Weighted clusters for the spin-1/2 XY model on a bond-depleted triangular lattice, J = (1, −1, 0.5), Δ = 0

Spins 1/2 sit on an infinite triangular lattice with 2/9 of its bonds removed. Its 2D cell has three sites (A, B1, B2), and B1(−1,1) is B1 shifted by (−1,1) cells. Each cell's seven bonds form three symmetry classes:
class 1, J₁ = 1: A–B1(−1,1), A–B2(1,0) (making three-site paths)
class 2, J₂ = −1: B1–B2 (making dimers)
class 3, J₃ = 0.5: A–B1, A–B1(0,1), A–B2, A–B2(0,1) (making one-dimensional strands)
H = Σ J (SˣᵢSˣⱼ + SʸᵢSʸⱼ + Δ SᶻᵢSᶻⱼ) counts each bond once, with Δ = 0 and ħ = 1. Bound the ground-state energy per site, e.

Bounds are rounded outwards (lower ones down, upper ones up). Unless stated otherwise, gaps and percentages come from the printed numbers.

Let t₁, t₂, t₃ be the means of ⟨SˣSˣ + SʸSʸ⟩ over each class and z₁, z₂, z₃ those of ⟨SᶻSᶻ⟩ over each class. Then e = (2/3)t₁ − (1/3)t₂ + (2/3)t₃. One bond splits by its total Sᶻ, with levels −0.5, 0.5, 0 in classes 1 and 2; −0.25, 0.25, 0 in class 3. Term by term, e ≥ −0.5 − (4/3) × 0.25 > −0.8334.

Any state bounds e from above. These repeat a unit along the given cell vectors, perhaps with commuting or disjoint gates on top, so that interval arithmetic can evaluate them on the infinite lattice.
optimized unit | repeated by | e ≤
three unentangled spins | (1,0) (0,1) | −0.4166
three spins with 7 commuting gates exp(−iθSᶻSᶻ), one a bond, in local axes | (1,0) (0,1) | −0.4514
one 12-site cluster | (4,−2) (0,1) | −0.4454
one 12-site cluster joined by three 4-site gates | (4,−2) (0,1) | −0.4538

For Anderson's cluster bound, spread one cell's total couplings, 2 for t₁, −1 for t₂, 2 for t₃, 0 for z₁, 0 for z₂ and 0 for z₃, over the matching terms in a cluster, to make an operator W. Averaged over its symmetry copies, ⟨W⟩ = 3e in the ground state, so e ≥ λ/3 for its lowest eigenvalue λ. The weights can be tuned, and other terms added with weights that cancel over equivalent places, since neither changes that average. These are six of 50 clusters tried with tuned weights, each the best trade-off of bound and simplicity in its size range, except V, picked as a weaker contrast:
I, B1 with its four neighbours and one further site: B1, A(1,−1), B2, B2(2,−1), A, A(0,−1)
II, a triangle with five of its seven neighbours: A, B1, B2, A(0,−1), B2(1,0), B1(−1,1), A(−1,0), A(1,−1)
III, A with its six neighbours and three further sites: A, B1(−1,1), B2(1,0), B1, B1(0,1), B2, B2(0,1), B1(1,0), A(1,0), A(1,−1)
IV, A with its six neighbours and five further sites: A, B1(−1,1), B2(1,0), B1, B1(0,1), B2, B2(0,1), B1(1,0), A(1,0), A(1,−1), A(−1,0), A(−1,1)
V, a class-2 bond with its four neighbours and six further sites: B1, B2, A, A(0,−1), A(−1,0), A(1,−1), B1(−2,1), B2(2,−1), B1(−1,0), B2(1,0), B1(−1,1), B2(1,−1)
VI, a triangle with its seven neighbours and four further sites: A, B1, B2, A(0,−1), B2(1,0), B1(−1,1), A(−1,0), A(1,−1), B1(0,1), B2(0,1), A(1,0), A(−1,1), B1(1,0), B2(−1,1)

The table has certified lower bounds on e, with the number of free weights in brackets. The gap is from a row's best bound to the best trial state's energy, relative to that energy's magnitude, 0.4538.
cluster | sites | bonds by class | equal weights | tuned weights | added pair terms | added four-site terms | gap | seconds
I | 6 | 2+1+4 | −0.5412 | −0.5122 (4) | none free | −0.5119 (5) | 13% | 0.3
II | 8 | 4+1+6 | −0.5065 | −0.4920 (6) | −0.4919 (8) | −0.4919 (38) | 8.4% | 0.5
III | 10 | 4+3+8 | −0.4964 | −0.4812 (12) | −0.4800 (22) | not run | 5.8% | 1
IV | 12 | 6+3+10 | −0.4944 | −0.4768 (16) | −0.4755 (38) | not run | 4.8% | 3
V | 12 | 8+1+8 | −0.4988 | −0.4812 (6) | −0.4786 (12) | not run | 5.5% | 2
VI | 14 | 6+4+14 | −0.4900 | −0.4719 (20) | −0.4702 (54) | not run | 3.6% | 24
On VI, tuned weights close 50% of the gap from −0.4900 and added pair terms 4.7%.

Number the sites of III from 1 to 10. Each row's terms share its weight evenly.
for | terms | equal weight | mean in a ground state of that W | tuned weight
t₁ | 1–2 | 0.5 | −0.336 | 0.06
t₁ | 1–3 | 0.5 | −0.277 | 1.92
t₁ | 4–10, 5–9 | 1 | −0.336 | 0.02
t₂ | 3–8 | −1/3 | 0.311 | −0.74
t₂ | 4–6, 5–7 | −2/3 | 0.327 | −0.26
t₃ | 1–4, 1–5 | 0.5 | −0.234 | 1.18
t₃ | 1–6, 1–7 | 0.5 | −0.265 | 0.09
t₃ | 3–9, 3–10 | 0.5 | −0.268 | 1.24
t₃ | 8–9, 8–10 | 0.5 | −0.284 | −0.51
z₁ | 1–2 | 0 | −0.087 | 0.61
z₁ | 1–3 | 0 | −0.048 | −0.91
z₁ | 4–10, 5–9 | 0 | −0.100 | 0.3
z₂ | 3–8 | 0 | −0.065 | −0.01
z₂ | 4–6, 5–7 | 0 | −0.089 | 0.01
z₃ | 1–4, 1–5 | 0 | −0.020 | −0.31
z₃ | 1–6, 1–7 | 0 | −0.031 | 0.55
z₃ | 3–9, 3–10 | 0 | −0.038 | −0.59
z₃ | 8–9, 8–10 | 0 | −0.055 | 0.35
Equal weights let t₁ be −0.336 on 4–10 but −0.277 on the equivalent 1–3. Tuning gives these two terms the weights 0.010 and 1.9, and both means become −0.298 in a mixture of the tuned W's lowest states. For total Sᶻ = 0, 1, 2, 3, 4, W's lowest levels are −1.4435, −1.4432, −1.3809, −1.2162, −0.8833, and no other sector goes below the least of them. With these rounded weights, interval Cholesky factorization proves W ≥ −1.4436, so e ≥ −0.4812.

That optimum still tells apart operators that the lattice makes equivalent. Added terms equalize the sets (a), (b) and (c) in turn, each the best of up to four tried, using four of the ten further free weights.
set | added terms | mean just before its turn | weight
(a) | SˣSˣ + SʸSʸ on 2–4, 2–5 | 0.257 | 0.1902
(a) | SˣSˣ + SʸSʸ on 3–6, 3–7 | 0.241 | −0.1037
(a) | SˣSˣ + SʸSʸ on 4–8, 5–8 | 0.243 | −0.0865
(b) | SˣSˣ + SʸSʸ on 2–6, 2–7 | 0.256 | 0.2966
(b) | SˣSˣ + SʸSʸ on 3–4, 3–5 | 0.246 | −0.2966
(c) | SˣSˣ + SʸSʸ on 4–5 | 0.256 | −0.0855
(c) | SˣSˣ + SʸSʸ on 6–7 | 0.272 | 0.0855
The 18 earlier weights are now 0.7267, 1.0668, 0.2065, −1.0149, 0.0149, 0.8485, 0.5473, 1.2799, −0.6757, −0.2693, 0.1674, 0.1019, −0.2713, 0.2713, −0.1049, −0.0038, −0.4807, 0.5894. With this rounding, W ≥ −1.4401, so e ≥ −0.4801, a gain of 0.0011. With unrounded weights, the three steps bring 64%, 19% and 17% of the gain. The table's −0.4800 comes from a separate certificate, with all 22 free weights tuned to seven decimals.

The best lower bound is the table's entry for VI with added pair terms, whose certificate isn't printed. So −0.4702 ≤ e ≤ −0.4538, which is 0.0372 to 0.0536 below the unentangled state's −0.4166. Quantum Monte Carlo on 972 sites at temperature 1/40 gives an uncertified −0.4577 ± 0.0001, 76% of the way from the lower bound to the upper.
uncertified mean | optimum of cluster VI | best trial state | difference × coefficient in e
t₁ | −0.2901 | −0.2791 | 0.0073
t₂ | 0.3111 | 0.3082 | 0.0010
t₃ | −0.2595 | −0.2476 | 0.0079
z₁ | −0.0531 | −0.0468 | 0.0000
z₂ | −0.0682 | −0.0662 | 0.0000
z₃ | −0.0254 | −0.0192 | 0.0000
The last column adds up to 0.0162, which differs from cluster VI's gap of 0.0164 owing to rounding.

Retuning cluster IV, without added terms, at other values of Δ gives these bounds, beside some of its uncertified means:
Δ | e ≥ | z₁ | z₂ | z₃
−0.6 | −0.4669 | −0.03 | −0.11 | −0.02
−0.4 | −0.4681 | −0.04 | −0.10 | −0.03
−0.2 | −0.4714 | −0.05 | −0.09 | −0.03
0.2 | −0.4840 | −0.06 | −0.06 | −0.03
0.4 | −0.4930 | −0.07 | −0.05 | −0.03
0.8 | −0.5163 | −0.08 | −0.03 | −0.04
Used as a trial state at another Δ, the original ground state has energy e + ((2/3)z₁ − (1/3)z₂ + (2/3)z₃)(Δ), which can't be below that row's bound. Since e ≤ −0.4538, Δ = 0.8 gives (2/3)z₁ − (1/3)z₂ + (2/3)z₃ ≥ (−0.5163 + 0.4538)/0.8 ≥ −0.079 and Δ = −0.6 gives (2/3)z₁ − (1/3)z₂ + (2/3)z₃ ≤ (−0.4669 + 0.4538)/(−0.6) ≤ 0.022.